Ground state of a quantum graph with two independent loops and three Dirichlet ends

The wires are AB, AC, BE, CE, DE, AO, BO, DO of length 1; CD of length 2. On each, the Hamiltonian is −d²/dx². At an end marked O, ψ = 0. At the vertices A to E, ψ is continuous and its outgoing slopes add up to zero. Bound the lowest level λ₁.

Bounds are rounded outwards (lower ones down, upper ones up), and the tabulated energies are rounded up. Gaps come from the printed bounds.

The total length is 10, and every point has two routes to O that share no wire, so rearrangement onto an interval gives λ₁ ≥ π²/100 ≥ 0.0986.

The torsion function w solves −w″ = 1. Its vertex values, named after the vertices, obey Σ(own − neighbour's)/ℓ = Σℓ/2, summed over a vertex's wires, of lengths ℓ:

6A − 2B − 2C = 3
−2A + 6B − 2E = 3
−2A + 5C − D − 2E = 4
−C + 5D − 2E = 4
−2B − 2C − 2D + 6E = 3

So (A, B, C, D, E) = (300, 293, 442, 342, 414)/110.

wire | ℓ | w, with x from the first end | maximum | ∫w | ∫w²
AB | 1 | 30/11 + 24x/55 − x²/2 | 2.822 at x = 24/55 | 2.779 | 7.723
AC | 1 | 30/11 + 197x/110 − x²/2 | 4.018 at C | 3.456 | 12.085
BE | 1 | 293/110 + 8x/5 − x²/2 | 3.764 at E | 3.297 | 10.972
CD | 2 | 221/55 + 6x/11 − x²/2 | 4.167 at x = 6/11 | 7.794 | 30.555
CE | 1 | 221/55 + 27x/110 − x²/2 | 4.048 at x = 27/110 | 3.974 | 15.801
DE | 1 | 171/55 + 127x/110 − x²/2 | 3.764 at E | 3.520 | 12.425
AO | 1 | 30/11 − 49x/22 − x²/2 | 30/11 at A | 1.447 | 2.715
BO | 1 | 293/110 − 119x/55 − x²/2 | 2.664 at B | 1.415 | 2.595
DO | 1 | 171/55 − 287x/110 − x²/2 | 3.109 at D | 1.638 | 3.490

For a positive function, the least value of −w″/w is a lower bound (Barta), so λ₁ ≥ 1/max w ≥ 0.2399. As a trial state, w gives λ₁ ≤ ∫w/∫w² ≈ 29.32/98.36, at most 0.2981.

A bound on λ₂ comes from the trace of the Green function. Between vertices it is the inverse R of the conductance matrix, and 110R has the lower triangle

A: 60
B: 30 59
C: 40 31 89
D: 20 21 39 69
E: 30 37 53 43 81

Setting ψ = 0 at all vertices lowers no level, and reduces Σ1/λₙ by T = Σℓ(Rᵤᵤ + Rᵤᵥ + Rᵥᵥ)/3 = (149 + 189 + 177 + 394 + 223 + 193 + 60 + 59 + 69)/330 = 1513/330. It leaves the lowest levels π²/4 and π². So 1/λ₁ ≤ T + 4/π², or λ₁ ≥ 0.2003, and 1/λ₂ ≤ T + 5/π² − 1/0.2981, or λ₂ ≥ 0.575.

The energy of w is 29.32/98.36 ≈ 0.2981, and its variance is 10/98.36 − 0.2981² ≈ 0.0128. Temple's bound is 0.2981 − 0.0128/(0.575 − 0.2981), so λ₁ ≥ 0.2518, above Barta's 0.2399. Each further step solves −v″ = w and replaces w by v. The table gives its energy and variance, and Temple's bound both with λ₂ ≥ 0.575 and with λ₂ ≥ 1.42, which an exact count of levels proves.

step | upper | variance | lower, with 0.575 | with 1.42 | smaller gap/upper | time so far
1 | 0.2981 | 0.0128 | 0.2518 | 0.2866 | 3.9% | <1 ms
2 | 0.295373 | 9.0×10⁻⁵ | 0.295051 | 0.295292 | 0.027% | 1 ms
3 | 0.2953132 | 2.713×10⁻⁶ | 0.2953034 | 0.2953107 | 0.00085% | 2 ms
4 | 0.2953110254 | 1.055×10⁻⁷ | 0.295310648 | 0.295310931 | 3.2×10⁻⁵% | 4 ms